A particle in a polyiamond of 24 triangles

·· ·· ▼A ▲B ▼C ·· ·· ·· ·· ··
·· ▼D ▲E ▼F ▲G ▼H ▲I ·· ▲J ▼K
▼L ▲M ▼N ▲O ▼P ▲Q ▼R ▲S ▼T ··
·· ·· ·· ▼U ·· ▼V ▲W ▼X ·· ··

These equilateral triangles of side 1 are joined along their common edges. Bound the lowest eigenvalue λ₁ of the continuum −∇² with hard walls. How fast do the bounds converge?

Bounds are rounded outwards (lower ones down, upper ones up), and the tabulated levels μ are rounded down. Gaps and errors come from the printed numbers.

The area is 6√3, so Faber–Krahn gives λ₁ ≥ 1.748. Along the three lattice directions, chord lengths ℓ are at most (5, 4, 3) in P; (5, 3, 3) in N, O and S; (4, 3, 3) in F and G. Each chord costs at least π²/ℓ², |∇ψ|² is 2/3 of the three squared derivatives' sum, and no triangle, listed or not, has a smaller Σ1/ℓ² than the first, so λ₁ ≥ (2π²/3)(1/25 + 1/16 + 1/9) ≥ 1.405.

Crouzeix–Raviart functions are linear on each triangle and match only at edge midpoints. Their lowest level μ obeys μu = 16u − 4s, where s sums u over the other edges of an edge's two triangles. By Collatz–Wielandt, the largest s/u for any positive u on the 26 inner edges bounds μ from below:

edge | u | s | s/u ≤
AB | 26 | 26 + 61 = 87 | 3.347
BC | 26 | 26 + 61 = 87 | 3.347
BF | 61 | 26 + 26 + 74 + 83 = 209 | 3.427
DE | 42 | 74 + 67 = 141 | 3.358
EF | 74 | 61 + 42 + 67 + 83 = 253 | 3.419
EN | 67 | 42 + 74 + 44 + 70 = 230 | 3.433
FG | 83 | 61 + 74 + 59 + 90 = 284 | 3.422
GH | 59 | 83 + 90 + 29 = 202 | 3.424
GP | 90 | 83 + 59 + 84 + 83 = 309 | 3.434
HI | 29 | 59 + 39 = 98 | 3.380
IR | 39 | 29 + 62 + 42 = 133 | 3.411
JK | 3 | 7 | 2.334
JT | 7 | 3 + 21 = 24 | 3.429
LM | 13 | 44 | 3.385
MN | 44 | 67 + 13 + 70 = 150 | 3.410
NO | 70 | 67 + 44 + 84 + 45 = 240 | 3.429
OP | 84 | 90 + 70 + 45 + 83 = 288 | 3.429
OU | 45 | 70 + 84 = 154 | 3.423
PQ | 83 | 90 + 84 + 62 + 48 = 284 | 3.422
QR | 62 | 39 + 83 + 48 + 42 = 212 | 3.420
QV | 48 | 83 + 62 + 18 = 163 | 3.396
RS | 42 | 39 + 62 + 21 + 22 = 144 | 3.429
ST | 21 | 7 + 42 + 22 = 71 | 3.381
SX | 22 | 42 + 21 + 12 = 75 | 3.410
VW | 18 | 48 + 12 = 60 | 3.334
WX | 12 | 22 + 18 = 40 | 3.334

So μ ≥ 16 − 4×103/30 = 34/15, from GP. Liu's bound 1/λ₁ ≤ 1/μ + (0.1893h)² allows for what such functions miss on triangles of side h. With h = 1 it gives λ₁ ≥ 2.096. From above, take a continuous piecewise linear ψ with these values on the lattice with h = 1/2, where dots lie on the wall:

         ·   ·   ·   ·   ·
           ·   2   2   ·
     ·   ·   ·   6   ·   ·   ·       ·   ·   ·
       ·   4  11  14  13   9   ·   ·   0   ·
 ·   ·   ·  10  17  20  19  12   ·   1   ·
   ·   1   5  11  15  17  17  11   4   ·
     ·   ·   ·   5   ·  11  12   7   ·
               ·   ·   ·   6   5   ·
                 ·       ·   ·   ·

With Σψ² = 3409 and Σψψ′ = 8086 over neighbouring pairs, λ₁ ≤ 32(10227 − 8086)/(10227 + 8086) ≤ 3.742. On finer meshes, the same two methods give:

h | edges | μ | lower | upper | gap/upper | time
1/2 | 124 | 2.8302 | 2.7602 | 3.7346 | 26% | 7 ms
1/4 | 536 | 3.0457 | 3.0250 | 3.3906 | 11% | 10 ms
1/8 | 2224 | 3.1356 | 3.1301 | 3.2744 | 4.4% | 40 ms
1/16 | 9056 | 3.17333 | 3.17192 | 3.23084 | 1.8% | 0.3 s (also bounding λ₂ to λ₅)

Given λ₂ ≥ 5.15 from the last mesh, Lehmann–Goerisch with 2729 quartic functions narrows this to 3.20092 ≤ λ₁ ≤ 3.20129.

Against λ₁ ≈ 3.20111, halving h divides the lower bound's error by 2.50, 2.48 and 2.43 in turn, and the upper bound's by 2.82, 2.59 and 2.47. The widest corners are 300°, where ψ grows as r^(3/5), so the factor should tend to 2^(6/5) = 2.30 rather than 4.